Raising a 2-RDM bound without knowing the answer: 8 electrons in 7 orbitals of triplet oxyallyl with the three bonds at C4 each 8° out of plane

Triplet oxyallyl (C₃H₄O, SMILES O=C([CH2])[CH2], with its heavy atoms numbered from the left), with the three bonds at C4 each 8° out of plane. Bond lengths in Å: O–C2 1.25; C4–H7 1.07. We keep 8 electrons in 7 delocalized ROHF/6-31G* orbitals of the triplet, named by their main parts, and freeze the other 22. Filled in the mean field: 1 = σ(C4–H7), 2 = π(O–C2), 3 = p(O). Half filled: 4 = p(C4) − [p(O) − p(C3)], 5 = p(C4) + [p(O) − p(C3)]. Empty: 6 = π*(O–C2), 7 = σ*(C4–H7).

H = Σ h_pq E_pq + ½ Σ (pq|rs)(E_pq E_rs − δ_qr E_ps), where E_pq = a_p†a_q + b_p†b_q, and a and b annihilate up and down electrons. Our bounds are for this finite model, defined by these rounded integrals, with h_pq = h_qp, (pq|rs) = (qp|rs) = (rs|pq) and all others zero. Repulsion integrals under 10 were replaced by their mean field. All energies are in millihartree.
h11 = −2937, h22 = −3112, h33 = −3286, h44 = −2478, h55 = −2161, h66 = −2484, h77 = −1989, h12 = 13, h13 = 24, h14 = 4, h15 = 5, h17 = −177, h24 = 272, h25 = −89, h26 = −120, h34 = 1, h35 = 2, h45 = −249, h46 = 329, h47 = 1, h56 = −135, h57 = 1, h67 = −23
(11|11) = 700, (11|22) = 239, (11|33) = 224, (11|44) = 299, (11|55) = 321, (11|66) = 275, (11|77) = 644, (22|22) = 512, (22|33) = 533, (22|44) = 342, (22|55) = 262, (22|66) = 455, (22|77) = 236, (33|33) = 754, (33|44) = 332, (33|55) = 223, (33|66) = 418, (33|77) = 217, (44|44) = 345, (44|55) = 343, (44|66) = 354, (44|77) = 296, (55|55) = 384, (55|66) = 318, (55|77) = 317, (66|66) = 493, (66|77) = 274, (77|77) = 645
(14|14) = 14, (15|15) = 20, (17|17) = 154, (23|23) = 22, (24|24) = 84, (25|25) = 18, (26|26) = 107, (45|45) = 134, (46|46) = 67, (47|47) = 10, (56|56) = 44, (57|57) = 13
(11|12) = −13, (11|13) = 32, (11|24) = 32, (11|25) = 44, (11|26) = −11, (11|45) = 133, (11|46) = 38, (11|56) = 73, (11|67) = −24, (22|13) = −15, (22|17) = 23, (22|24) = −95, (22|26) = 20, (22|46) = −100, (22|67) = 16, (33|13) = −27, (33|17) = 11, (33|24) = −154, (33|26) = 99, (33|46) = −126, (33|67) = 14, (44|17) = 52, (55|17) = 62, (55|24) = 53, (55|26) = −22, (55|46) = 51, (66|17) = 41, (66|24) = −20, (66|26) = −56, (66|46) = −60, (66|67) = 16, (77|12) = −10, (77|13) = 28, (77|17) = −11, (77|24) = 34, (77|25) = 42, (77|26) = −13, (77|45) = 127, (77|46) = 38, (77|56) = 70, (77|67) = −23
(13|24) = 10, (14|15) = 17, (14|57) = 11, (15|16) = 11, (15|47) = 11, (15|57) = 13, (16|17) = −12, (17|24) = 16, (17|25) = 11, (17|45) = 36, (17|46) = 17, (17|56) = 20, (23|34) = −13, (23|36) = 12, (24|26) = −66, (24|46) = 57, (25|45) = 47, (25|56) = 24, (26|46) = −16, (45|56) = 73, (47|57) = 11

We want a good lower bound on the energy E of the lowest triplet, and will compare with a trial state only at the end. The variational 2-RDM (two-electron reduced density matrix) lower bound, or bootstrap, is a semidefinite program. Its unknowns are the one- and two-body moments (expectation values), and it minimizes ⟨H⟩ under conditions that the true state meets. The moments that it finds, the minimizer, need not be those of any state. They can be taken real, and averaged over spin rotations. For an open shell, averaging over rotations makes the program smaller but the bound weaker. We start with the sum rules ⟨N⟩ = 8, ⟨E_pq N⟩ = 8⟨E_pq⟩ and ⟨S²⟩ = 2, and with ⟨O†O⟩ ≥ 0 for every O that removes two electrons (the P condition), adds two (Q) or moves one (G). At each step we try further conditions, going on to larger ones, up to a limit, if none gains much. We shortlist them by their results, and from that list keep the cheapest that gains at least two thirds as much as the best.

For orbital 1, say, α1 = a1†a1, β1 = b1†b1, α1′ = 1 − α1, n1 = E11, m1 = 2 − n1, q1 = n1 − 1, S1 is its spin, and s1 and d1 project on single and double occupation. Numbers are computed in floating point unless they are called proved. Proved bounds are rounded outwards. Unproved energies and gains can be off by 1 in their last digit, as we round them so that they add up. Working uses the printed numbers, an expectation value given without working uses the unrounded moments, and a 0 may be a small number rounded.

Step 1. P, Q and G give −13828.275. We show a few of the moments, rounded, in units of 10⁻⁴.
moment | meaning | minimizer
m2 | holes in π(O–C2) | 914
n6 | electrons in π*(O–C2) | 734
q4 | excess electrons in orbital 4 | 272
m2n6 | holes in π(O–C2) times electrons in π*(O–C2) | 1286
m1n7 | holes in σ(C4–H7) times electrons in σ*(C4–H7) | 407
m2q4 | holes in π(O–C2) times excess electrons in orbital 4 | 217
S4·S5 | spin correlation of orbital 4 and orbital 5 | 2426
S4·S6 | spin correlation of orbital 4 and π*(O–C2) | −183
S2·S5 | spin correlation of π(O–C2) and orbital 5 | 82
E62² | a pair from π(O–C2) to π*(O–C2) | −2633
E71² | a pair from σ(C4–H7) to σ*(C4–H7) | −1838
E42 | an electron from π(O–C2) to orbital 4 | 1328

Erdahl's T1 condition is ⟨O†O + OO†⟩ ≥ 0 for any sum O of products of three annihilators. The three-body terms cancel. T2 is like T1, but for products of a creator followed by two annihilators. The negative eigenvalues of the whole T1 matrix, over spin orbitals, add up to −1644 in those units, with most weight on products of the orbitals 246 (17%), 256 (12%), 147 (8%) and 157 (7%). Those of T2 add up to −6747, led by 6†26 (8%), 6†46 (8%), 2†24 (4%) and 4†26 (4%).

To find the numbered tests, we scan thousands of simple inequalities at the minimizer, and pick a few that it breaks, favouring short ones with a large estimated gain.

(1) The spin of orbital 4 can couple to σ(C4–H7) only while that holds one electron, and S1·S4 is −¾ in a singlet and ¼ in a triplet. So S1·S4 ≤ ¼ s1.
⟨¼ s1 − S1·S4⟩ = ¼(6) − 40 = −38.5, which is impossible.

(2) Let T = S1 + S7, the spin of σ(C4–H7) and σ*(C4–H7), and R = S − T. They must couple to spin 1, so T·S = ½(S² + T² − R²) is 0 if T² = 0, and otherwise has these ranges: T² = ¾, −½ to 1; T² = 2, −1 to 2. So 4 T² − 3 T·S ≥ 0.
⟨T²⟩ = ⟨¾ s1 + ¾ s7 + 2 S1·S7⟩ = ¾(6) + ¾(13) + 2(−2) = 10.25
⟨T·R⟩ = ⟨S1·S2 + S1·S3 + S1·S4 + S1·S5 + S1·S6 + S2·S7 + S3·S7 + S4·S7 + S5·S7 + S6·S7⟩ = −2 + 4 + 40 + 21 + 2 + 24 + 6 + 34 + 16 + 11 = 156
With T·S = T² + T·R, ⟨4 T² − 3 T·S⟩ = ⟨T² − 3 T·R⟩ = 10.25 − 3(156) ≈ −458, which is impossible.

T2′ extends T2 by letting each of its two squares add its own single annihilators, on any of the same orbitals, to O. Braces limit O to some orbitals. Three sets in braces give the orbitals for each of O's three factors. Doublet or quartet limits O to that spin. We can ask that a few orbitals have a positive reduced density matrix, with only the electron numbers and spins that the other orbitals can complete. Its higher moments are new unknowns, shared with any other condition on those orbitals.
A condition's cost is its number of Lagrange multipliers: one for an equation or inequality, and r(r + 1)/2 for each spin block with r rows, which makes 3724 for P, Q and G. Its least eigenvalue is that of its matrix at the current minimizer, in the moments' units, with a row for each distinct product of operators. Its gain is the rise in the bound when we add it and solve again. A density matrix has a row for each allowed state. Higher moments are chosen to make the least eigenvalue as large as possible, even where kept conditions share them.
To search for good orbitals for a type of condition, we estimate the gains of many choices, solve with up to three of the most promising, and list the best. Other candidates may just take the orbitals of a numbered test. In all we solve with 17 conditions, and list 9.
condition | cost | least eigenvalue | gain
(2) alone | 1 | – | 0.501
density matrix of {1,4} | 15 | −20 | 0.197
(2) for every choice of orbitals | 21 | – | 0.525
(1) for every choice of orbitals | 42 | – | 0.491
T2 on {5}†{2,4,6}{2,4,6} | 51 | −95 | 0.526
T2′ on {1,4} | 81 | −52 | 0.193
density matrix of {2,4,6} | 104 | −9.6 | 1.463
quartet T2 on {2,4,6}†{2,6,7}{4,6,7} | 171 | −124 | 0.521
T1 on {2,4,5,6} | 220 | −96 | 1.833
We keep the density matrix of {2,4,6}, and the bound rises to −13826.812.

Step 2. From here on we mostly pick moments that have changed a lot, or that a test below depends on.
moment | meaning | last minimizer | minimizer
d6 | π*(O–C2) doubly occupied | 298 | 185
m1 | holes in σ(C4–H7) | 215 | 207
n7 | electrons in σ*(C4–H7) | 205 | 200
s5 | orbital 5 singly occupied | 9987 | 9923
E64 | an electron from orbital 4 to π*(O–C2) | −523 | −519

The negative eigenvalues of T1 add up to −1019, led by 147 (12%), 256 (11%), 157 (10%) and 127 (7%). Those of T2 add up to −3896, led by 5†17 (4%), 2†25 (4%), 7†47 (4%) and 4†17 (4%).

(3) The spin of orbital 4 can couple to σ*(C4–H7) only while that holds one electron. So S4·S7 ≤ ¼ s7.
⟨¼ s7 − S4·S7⟩ = ¼(7) − 31 = −29.25, which is impossible.

(4) X = β1′ + β4 + α7 − α1′ − β7 takes integer values, so X(X − 1) ≥ 0.
⟨½X(X − 1)⟩ = ⟨α1′ + β7 − α1′β1′ − α1′β4 + β1′β4 − α1′α7 + β1′α7 + α1′β7 − β1′β7 + β4α7 − β4β7 − α7β7⟩ = 103 + 100 − 100 − 65 + 44 − 100 + 98 + 98 − 100 + 43 − 63 − 96 = −38, which is impossible.

We solve with 15 conditions, and list 9.
condition | cost | least eigenvalue | gain
(3) alone | 1 | – | 0.060
(3) for every choice of orbitals | 42 | – | 0.228
T2′ on {1,4} | 81 | −38 | 0.059
density matrix of {1,4,7} | 104 | −4.0 | 0.224
quartet T2 on {1,4,5}†{1,6,7}{5,6,7} | 171 | −13 | 0.215
density matrices of {1,4,7} and {1,5,7} | 208 | −4.0 | 0.567
T1 on {2,4,5,6} | 220 | −50 | 0.561
T2 on {1,7}†{1,5,7}{2,4,5} | 731 | −59 | 1.223
density matrix of {1,4,5,7} | 878 | −1.4 | 1.929
We keep the density matrix of {1,4,5,7}, and the bound rises to −13824.883.

Step 3.
moment | meaning | last minimizer | minimizer
n7 | electrons in σ*(C4–H7) | 200 | 179
S1·S4 | spin correlation of σ(C4–H7) and orbital 4 | 30 | 1
S2·S7 | spin correlation of π(O–C2) and σ*(C4–H7) | 19 | 31
S4·S7 | spin correlation of orbital 4 and σ*(C4–H7) | 31 | 2
E65 | an electron from orbital 5 to π*(O–C2) | −139 | −114

The negative eigenvalues of T1 add up to −849, led by 256 (12%), 127 (11%), 167 (8%) and 246 (7%). Those of T2 add up to −3363, led by 2†25 (4%), 6†17 (4%), 5†26 (3%) and 7†67 (3%).

(5) W = S1·S7 − 3 S2·S7 vanishes unless σ*(C4–H7) has an unpaired electron. If only orbital 1 has one too, W ≥ −¾, and if only 2 has, W ≥ −¾. If both have, W is −½ in the quartet and ½ ± ½√13 in the doublets. So, rounding down, W ≥ −(11/8) s7.
⟨(11/8) s7 + S1·S7 − 3 S2·S7⟩ = (11/8)(29) + (−6) − 3(31) ≈ −59, which is impossible.

We solve with 13 conditions, and list 8.
condition | cost | least eigenvalue | gain
density matrix of {1,2,7} | 104 | −3.5 | 0.209
(5) for every choice of orbitals | 210 | – | 0.078
density matrices of {1,2,7}, {1,5,6} and {2,5,6} | 312 | −7.1 | 0.567
T2′ on {2,5,6} | 606 | −47 | 0.105
quartet T1 | 630 | −7.5 | 0.021
T2 on {1,7}†{1,5,7}{2,4,5} | 731 | −35 | 0.091
T1 on {2,4,5,6,7} | 875 | −51 | 0.655
density matrix of {2,4,5,6} | 878 | −2.0 | 1.417
The last addition has cut the gain of T2 on {1,7}†{1,5,7}{2,4,5} from 1.223 to 0.091. We keep the density matrix of {2,4,5,6}, and the bound rises to −13823.466.

Step 4.
moment | meaning | last minimizer | minimizer
n6n7 | electrons in π*(O–C2) times electrons in σ*(C4–H7) | 178 | 151
S1·S6 | spin correlation of σ(C4–H7) and π*(O–C2) | 12 | −28
S2·S5 | spin correlation of π(O–C2) and orbital 5 | 78 | 25
E61E15 | electrons from σ(C4–H7) to π*(O–C2) and from orbital 5 to σ(C4–H7) | −63 | −99
E62E64 | electrons from π(O–C2) to π*(O–C2) and from orbital 4 to π*(O–C2) | −238 | −79

The negative eigenvalues of T1 add up to −740, led by 167 (14%), 157 (12%), 127 (9%) and 147 (6%). Those of T2 add up to −2880, led by 6†17 (5%), 1†16 (5%), 1†15 (4%) and 5†17 (4%).

(6) This tests the amplitude for moving an electron from orbital 5 to π*(O–C2) with the T1 operators u = a1b5a7, v = b1a5a7, w = a1b6a7 and x = b1a6a7, writing (u,v) for ⟨u†v + vu†⟩.
(u,u) = ⟨α1β5α7 + α1′β5′α7′⟩ = ⟨α1′ − α1′β5 − α1′α7 + β5α7⟩ = 92 − 46 − 83 + 45 = 8
(v,v) = ⟨β1α5α7 + β1′α5′α7′⟩ = ⟨β1′ − β1′α5 − β1′α7 + α5α7⟩ = 92 − 46 − 79 + 42 = 9
(w,w) = ⟨α1β6α7 + α1′β6′α7′⟩ = ⟨α1′ − α1′β6 − α1′α7 + β6α7⟩ = 92 − 27 − 83 + 35 = 17
(x,x) = ⟨β1α6α7 + β1′α6′α7′⟩ = ⟨β1′ − β1′α6 − β1′α7 + α6α7⟩ = 92 − 27 − 79 + 40 = 26
(u,v) = ⟨−a1†b5†b1a5⟩ = −1
(u,w) = ⟨−b6†b5α1′ + b6†b5α7⟩ = −16 + 3 = −13
(u,x) = ⟨−a6†b1†b5a1⟩ = 33
(v,w) = ⟨−a1†b6†b1a5⟩ = 33
(v,x) = ⟨−a6†a5β1′ + a6†a5α7⟩ = −16 + (−6) = −22
(w,x) = ⟨−a1†b6†b1a6⟩ = −19
For O = 2u − 2v + w − x, (O,O) = 4(8) + 4(9) + 17 + 26 − 8(−1) + 4(−13) − 4(33) − 4(33) + 4(−22) − 2(−19) = −247, which is impossible.

We solve with 22 conditions, and list 12. From a long list like this one we also drop some at random, but never the best of all.
condition | cost | least eigenvalue | gain
(6) alone | 1 | – | 0.082
T1 on {1}{7}{5,6} | 13 | −29 | 0.084
T1 on {7}{1,7}{2,5,6} | 51 | −31 | 0.126
T2 on {5,6,7}†{1,5}{6,7} | 378 | −35 | 0.154
density matrices of {1,2,7}, {1,5,6}, {1,6,7} and {2,6,7} | 416 | −5.0 | 0.351
quartet T1 | 630 | −17 | 0.059
T1 on {1,2,5,6,7} | 875 | −37 | 0.322
T1 on {2,4,5,6,7} | 875 | −25 | 0.104
density matrix of {1,5,6,7} | 878 | −1.4 | 0.462
T1 on {1,2,4,5,6,7} | 2695 | −43 | 0.504
all of T1 | 6958 | −44 | 0.576
T2′ on {1,5,6,7}†{1,4,6}{1,2,5,6,7} | 7962 | −51 | 0.324
The last addition has raised the gain of quartet T1 from 0.021 to 0.059. We keep the density matrix of {1,5,6,7}, and the bound rises to −13823.004.

Step 5.
moment | meaning | last minimizer | minimizer
m1m2 | holes in σ(C4–H7) times holes in π(O–C2) | 145 | 34
n6n7 | electrons in π*(O–C2) times electrons in σ*(C4–H7) | 151 | 32
S1·S6 | spin correlation of σ(C4–H7) and π*(O–C2) | −28 | 0
E45E65 | electrons from orbital 5 to orbital 4 and from orbital 5 to π*(O–C2) | −2 | −6
E51E12 | electrons from σ(C4–H7) to orbital 5 and from π(O–C2) to σ(C4–H7) | 14 | 46

The negative eigenvalues of T1 add up to −257, led by 127 (13%), 157 (10%), 246 (8%) and 147 (6%). Those of T2 add up to −906, led by 4†26 (4%), 4†17 (4%), 7†47 (4%) and 5†17 (3%).

(7) This tests the amplitude for moving an electron from π(O–C2) to orbital 5 with the T1 operators u = a1b2a7, v = a1a2b7, w = b1a2a7 and x = b1a5a7.
(u,u) = ⟨α1β2α7 + α1′β2′α7′⟩ = ⟨α7 + α1′β2′ − α1′α7 − β2′α7⟩ = 85 + 7 − 81 − 10 = 1
(v,v) = ⟨α1α2β7 + α1′α2′β7′⟩ = ⟨β7 + α1′α2′ − α1′β7 − α2′β7⟩ = 85 + 10 − 76 − 10 = 9
(w,w) = ⟨β1α2α7 + β1′α2′α7′⟩ = ⟨α7 + β1′α2′ − β1′α7 − α2′α7⟩ = 85 + 7 − 76 − 7 = 9
(x,x) = ⟨β1α5α7 + β1′α5′α7′⟩ = ⟨β1′ − β1′α5 − β1′α7 + α5α7⟩ = 88 − 44 − 76 + 41 = 9
(u,v) = ⟨−a2†b7†b2a7⟩ = 3
(u,w) = ⟨−a1†b2†b1a2⟩ = 4
(u,x) = ⟨−a5†b1†b2a1⟩ = −8
(v,w) = ⟨−a1†b7†b1a7⟩ = −5
(v,x) = 0
(w,x) = ⟨−a5†a2β1′ + a5†a2α7⟩ = −6 + 8 = 2
For O = 2u − v − w + x, (O,O) = 4(1) + 9 + 9 + 9 − 4(3) − 4(4) + 4(−8) + 2(−5) − 2(0) − 2(2) = −43, which is impossible.

We solve with 8 conditions, and list 7.
condition | cost | least eigenvalue | gain
(7) alone | 1 | – | 0.005
(7) with any coefficients | 10 | −7.2 | 0.008
quartet T1 | 630 | −3.6 | 0.002
density matrix of {2,4,6,7} | 878 | −0.97 | 0.085
all of T1 | 6958 | −24 | 0.216
quartet T2 | 10878 | −5.3 | 0.011
T2′ on {1,2,4,5,6,7}†{2,4,5,6}{1,2,4,5,6,7} | 24480 | −52 | 0.436
We keep T2′ on {1,2,4,5,6,7}†{2,4,5,6}{1,2,4,5,6,7}, and the bound rises to −13822.568.

We stop here, as the conditions' gains have become small next to their total so far.

How much is still missing? The bound has risen by 5.707, while the sum of T2's negative eigenvalues, in units of 10⁻⁴, has gone from −6747 to −63. But that sum can't see what T2 itself misses, so a small one doesn't mean a small gap. To know, we need an upper bound.
A configuration lists the number of electrons in each orbital. The upper bound comes from a trial state, here the lowest triplet eigenvector, at −13822.355. Its main configurations, with their weights rounded down, are 2221100 92.1%, 2121110 3.4%, 2122100 1.3%, 2021120 1.3%, 2022110 0.69%, 0221102 0.66%. So the gap was 5.920 and is now 0.213, with 96% of it closed.

These five additions cost 27218. Leaving out each addition in turn would lose 0.000, 0.125, 0.017, 0.080 and 0.436. So the density matrix of {2,4,6} could now be dropped. For comparison, P, Q and G would leave 1.215 with all of T1 at a cost of 6958, or 0.126 with all of T2′ at a cost of 74781.

For the member of the multiplet with Sz = S, which S₊ annihilates, instead of the average over rotations, P, Q and G alone would cost 10675 and leave an energy gap of 0.981.

For the conditions that we kept, the Lagrange multipliers write H as a constant plus terms with nonnegative expectation values (a sum-of-squares certificate, too long to print). Rounding them and the trial state, checking in exact arithmetic and rounding the result outwards proves −13822.569 ≤ E ≤ −13822.354.
Evaluating the certificate in the trial state shows where the remaining gap is, rounded so as to add up: 0.002 in P, 0.022 in Q, 0.056 in G, 0.001 in the density matrix of {2,4,6}, 0.013 in the density matrix of {1,4,5,7}, 0.013 in the density matrix of {2,4,5,6}, 0.014 in the density matrix of {1,5,6,7} and 0.092 in T2′ on {1,2,4,5,6,7}†{2,4,5,6}{1,2,4,5,6,7}.